Magnetization curves of an Ising model on the rock-salt lattice, with J₁ and J₂

The infinite rock-salt lattice consists of the integer points (x, y, z), of type A where x + y + z is even and B where it is odd, with metric R² = x² + y² + z². Each site has a spin σ = ±1, and H = Σ J σᵢσⱼ, counting each pair once, with couplings labelled by symmetry class.

class | R² | example | pairs per site
1 | 1 | (0,0,0) to (1,0,0), A–B | 3
2 | 2 | (0,0,0) to (1,1,0), A–A | 3

Bound the least energy per site E₀ at each magnetization M from 0 to 1, for (J₁, J₂) = (5, 3) and (10, 11).

With spatial averages M = ⟨σ⟩ and C = ⟨σᵢσⱼ⟩, the energy per site is E = 3J₁C₁ + 3J₂C₂. An inequality that holds in every state of a small cluster can be averaged over all the cluster's symmetry images. That makes it a linear constraint on these moments in any configuration, periodic or not. Below, a, b, c, … are the values on a cluster's sites, in order, and brackets give the classes of their pairs. Coexisting domains of two structures attain the chord between their points (M, E). Kanamori's method proves a chord to be E₀ by writing E minus the chord as a sum of nonnegative terms. Overall M = (M_A + M_B)/2.

For (5, 3), E = 15C₁ + 9C₂. A search of periodic cells suggests these structures, with moments (M_A, M_B, C₁, C₂):
I: σ = −1 only where x + z ≡ 0 mod 2 (4-site cell); (0, 0, −1/3, −1/3); M = 0, E = −8
II: σ = −1 only at (0,0,0), (1,1,0), (1,0,1), with periods (2,0,0), (0,2,0), (0,0,2) (8-site cell); (−1/2, 1, −1/2, 0); M = 1/4, E = −15/2
III: σ = −1 only at (0,0,0), with periods (1,0,1), (1,0,−1), (0,2,0) (4-site cell); (0, 1, 0, −1/3); M = 1/2, E = −3
IV: σ = −1 only at (0,0,0), with periods (2,0,0), (0,2,0), (0,0,2) (8-site cell); (1/2, 1, 1/2, 0); M = 3/4, E = 15/2
V: σ = +1 everywhere; (1, 1, 1, 1); M = 1, E = 24

On the right triangle a (0,0,0), b (1,0,0), c (1,1,0) [types ABA; ab, bc in class 1; ac in 2], ⟨(a+b+c)²⟩ = 3 + 4C₁ + 2C₂ ≥ 1, as the sum is odd, so L₁ = 1 + 2C₁ + C₂ ≥ 0.
On the 6-site cluster a (0,0,0), b (1,0,0), c (0,1,0), d (1,1,0), e (1,0,1), f (0,1,1) [types ABBAAA], add these lines, whose means follow the arrows:
  −(a + d) → −2M_A
  −(b + c) → −2M_B
  ab + ac + bd + be + cd + cf → 6C₁
  ad + ae + af + de + df + ef → 6C₂
Over 2⁶ states the least sum is −4, so L₂ = 2 − M_A − M_B + 3C₁ + 3C₂ ≥ 0.
Chord I–II is exact, as E − (2M − 8) = 6L₁ + L₂ ≥ 0.
On (0,0,0), (1,0,0) [types AB; in class 1], L₃ = ⟨(1−a)(1−b)⟩ = 1 − M_A − M_B + C₁ ≥ 0.
Chord II–III is exact, as E − (18M − 12) = 3L₂ + 6L₃ ≥ 0.
On the regular tetrahedron a (0,0,0), b (1,1,0), c (1,0,1), d (0,1,1) [types AAAA; all pairs in class 2], ⟨(a+b+c+d−1)²⟩ = 5 − 8M_A + 12C₂ ≥ 1, so L₄ = 1 − 2M_A + 3C₂ ≥ 0.
Chord III–IV is exact, as E − (42M − 24) = 15L₃ + 3L₄ + 6(1 − M_B) ≥ 0.
On (0,0,0), (1,1,0) [types AA; in class 2], L₅ = ⟨(1−a)(1−b)⟩ = 1 − 2M_A + C₂ ≥ 0.
Chord IV–V is exact, as E − (66M − 42) = 15L₃ + 9L₅ + 18(1 − M_B) ≥ 0.

So in a field, with energy E − hM, M = 0 for 0 < h < 2, M = 1/4 for 2 < h < 18, M = 1/2 for 18 < h < 42, M = 3/4 for 42 < h < 66 and M = 1 for h > 66. A linear program at fixed M also bounds E₀, starting from the range that the one-site moments leave each term alone (Fréchet's inequalities). The table gives its bound at the M of I, II, III and IV as larger clusters are admitted, and the worst gap there, relative to the 9 by which II beats a random arrangement with the same M, which has E = 3/2.

M | 0 | 1/4 | 1/2 | 3/4 | gap
each term alone (Fréchet) | −24 | −33/2 | −9 | 15/2 | 178%
plus L on ≤ 3 sites | −9 | −9 | −9 | 15/2 | 67%
plus L on ≤ 4 sites | −33/4 | −33/4 | −3 | 15/2 | 8.3%
plus L on ≤ 6 sites | −8 | −15/2 | −3 | 15/2 | 0

For (10, 11), E = 30C₁ + 33C₂. The candidates are:
I: M = 0, E = −21
III: M = 1/2, E = −11
IV: M = 3/4, E = 15
V: M = 1, E = 63

On (0,0,0), (1,1,0), (1,0,1) [types AAA; all pairs in class 2], (a+b+c)² ≥ 1 gives L₆ = 1 + 3C₂ ≥ 0.
Chord I–III is exact, as E − (20M − 21) = 10L₂ + L₆ ≥ 0.
Chord III–IV is exact, as E − (104M − 63) = 30L₃ + 11L₄ + 22(1 − M_B) ≥ 0.
Chord IV–V is exact, as E − (192M − 129) = 30L₃ + 33L₅ + 66(1 − M_B) ≥ 0.
So M = 0 for 0 < h < 20, M = 1/2 for 20 < h < 104, M = 3/4 for 104 < h < 192 and M = 1 for h > 192.

The searches whose results were kept took 0.1 s, with candidate clusters and inequalities already listed.